A one-dimensional mixture of four Bose gases with contact repulsion

Spinless particles fill an infinite line, with ħ = 1, total density 1 and pair potentials λc δ(x − x′). We bound the ground-state energy per particle, E, at λ = 0.05, 0.2, 0.5 and 10.

Species | Density | Mass | c with A | c with B | c with C | c with D
A (boson) | 0.3 | 1 | 4 | 4 | 0 | 1
B (boson) | 0.2 | 1 | 4 | 6 | 3 | 4
C (boson) | 0.4 | 1 | 0 | 3 | 3 | 2
D (boson) | 0.1 | 1 | 1 | 4 | 2 | 4

Bounds on E and e(γ) are rounded outwards (lower ones down, upper ones up). Gaps come from the printed numbers.

A Lieb–Liniger gas of density n, inverse mass μ and coupling g has the energy density μn³e(γ)/2, with γ = g/(μn). Here e rises from γ at weak coupling to π²/3, and is enclosed from its integral equation, at the unrounded γ. The lowest state of any symmetry is bosonic, so this is a lower bound for any set of species that share μ and g. Split H into such pieces, where the μ's of those that hold a species add to at most its 1/mass, and the g's of those that hold a pair to at most its λc. The pieces' energies add to a lower bound.

λ | Piece | n | μ | g | γ | e(γ) ≥ | Energy
0.05 | ABD | 0.6 | 0.16 | 0.05 | 0.521 | 0.3786 | 0.00654
0.05 | BCD | 0.7 | 0.41 | 0.1 | 0.348 | 0.2689 | 0.01891
0.05 | AB | 0.5 | 0.26 | 0.1 | 0.769 | 0.5206 | 0.00846
0.05 | BC | 0.6 | 0.168 | 0.0482 | 0.478 | 0.3525 | 0.00640
0.05 | A | 0.3 | 0.58 | 0.05 | 0.287 | 0.2272 | 0.00178
0.05 | B | 0.2 | 0.002 | 0.0018 | 4.50 | 1.681 | 0.00001
0.05 | C | 0.4 | 0.422 | 0.0018 | 0.0107 | 0.01020 | 0.00014
0.05 | D | 0.1 | 0.43 | 0.05 | 1.16 | 0.7163 | 0.00015
So E ≥ 0.0423. Unused coupling: AB 0.05, BC 0.0018, BD 0.05.
0.2 | ABD | 0.6 | 0.16 | 0.2 | 2.08 | 1.078 | 0.01863
0.2 | BCD | 0.7 | 0.43 | 0.4 | 1.33 | 0.7904 | 0.05829
0.2 | AB | 0.5 | 0.28 | 0.45 | 3.21 | 1.406 | 0.02461
0.2 | BC | 0.6 | 0.13 | 0.149 | 1.91 | 1.018 | 0.01429
0.2 | A | 0.3 | 0.56 | 0.15 | 0.893 | 0.5855 | 0.00443
0.2 | C | 0.4 | 0.44 | 0.051 | 0.290 | 0.2289 | 0.00322
0.2 | D | 0.1 | 0.41 | 0.2 | 4.88 | 1.748 | 0.00036
So E ≥ 0.1238. Unused coupling: AB 0.15, BB 0.001, BC 0.051, BD 0.2.
0.5 | ABD | 0.6 | 0.18 | 0.5 | 4.63 | 1.705 | 0.0331
0.5 | BCD | 0.7 | 0.5 | 1 | 2.86 | 1.313 | 0.1126
0.5 | AB | 0.5 | 0.21 | 0.88 | 8.38 | 2.181 | 0.0286
0.5 | BC | 0.6 | 0.11 | 0.29 | 4.39 | 1.661 | 0.0197
0.5 | A | 0.3 | 0.61 | 0.62 | 3.39 | 1.449 | 0.0119
0.5 | C | 0.4 | 0.39 | 0.21 | 1.35 | 0.7978 | 0.0100
0.5 | D | 0.1 | 0.32 | 0.5 | 15.6 | 2.595 | 0.0004
So E ≥ 0.216. Unused coupling: AB 0.62, BB 0.33, BC 0.21, BD 0.5.
10 | BCD | 0.7 | 1 | 20 | 28.6 | 2.875 | 0.4931
10 | A | 0.3 | 1 | 40 | 133 | 3.193 | 0.0431
So E ≥ 0.536. Unused coupling: AB 40, AD 10, BB 40, BC 10, BD 20, CC 10, DD 20.

From above, a group of species shares one Lieb–Liniger wavefunction, with μ averaged over its particles and g over its pairs. Groups that overlap are independent, and add the mean field λc n n′ for each two of their species. Separate domains divide the line; n is then the density inside one, and its energy is weighted by its share.

λ | Group | Domain (share) | n | μ | g | γ | e(γ) ≤ | Energy
0.05 | A | 1 (0.69) | 10/23 | 1 | 0.2 | 0.460 | 0.3412 | 0.00967
0.05 | CD | 1 (0.69) | 50/69 | 1 | 0.136 | 0.188 | 0.1555 | 0.02041
0.05 | B | 2 (0.31) | 20/31 | 1 | 0.3 | 0.465 | 0.3444 | 0.01434
Mean field adds 0.00217, so E ≤ 0.0466.
0.2 | A | 1 (0.69) | 10/23 | 1 | 0.8 | 1.84 | 0.9935 | 0.02817
0.2 | CD | 1 (0.69) | 50/69 | 1 | 0.544 | 0.751 | 0.5107 | 0.06704
0.2 | B | 2 (0.31) | 20/31 | 1 | 1.2 | 1.86 | 1.001 | 0.04166
Mean field adds 0.00870, so E ≤ 0.1456.
0.5 | A | 1 (0.7) | 3/7 | 1 | 2 | 4.67 | 1.712 | 0.0472
0.5 | CD | 1 (0.7) | 5/7 | 1 | 1.36 | 1.90 | 1.017 | 0.1297
0.5 | B | 2 (0.3) | 2/3 | 1 | 3 | 4.50 | 1.682 | 0.0748
Mean field adds 0.0214, so E ≤ 0.274.
10 | A | 1 (0.6) | 0.5 | 1 | 40 | 80.0 | 3.1316 | 0.1174
10 | C | 1 (0.6) | 2/3 | 1 | 30 | 45.0 | 3.0165 | 0.2681
10 | BD | 2 (0.4) | 0.75 | 1 | 440/9 | 65.2 | 3.0972 | 0.2613
So E ≤ 0.647.

Method | λ = 0.05 | λ = 0.2 | λ = 0.5 | λ = 10
E ≥, pieces of one species (0.03 s per λ) | 0.0194 | 0.0533 | 0.087 | 0.157
E ≥, pieces of up to two species (0.09 s) | 0.0366 | 0.1071 | 0.189 | 0.418
E ≥, pieces of up to three species (0.1 s) | 0.0423 | 0.1238 | 0.216 | 0.536
E ≥, pieces of up to four species (0.1 s) | 0.0423 | 0.1238 | 0.216 | 0.536
E ≤, all independent | 0.0530 | 0.1874 | 0.423 | 6.858
E ≤, one group | 0.0529 | 0.1806 | 0.374 | 1.409
E ≤, all apart | 0.0806 | 0.2620 | 0.512 | 1.484
E ≤, best grouping | 0.0466 | 0.1456 | 0.274 | 0.647
best gap/upper bound | 9.2% | 15% | 21% | 17%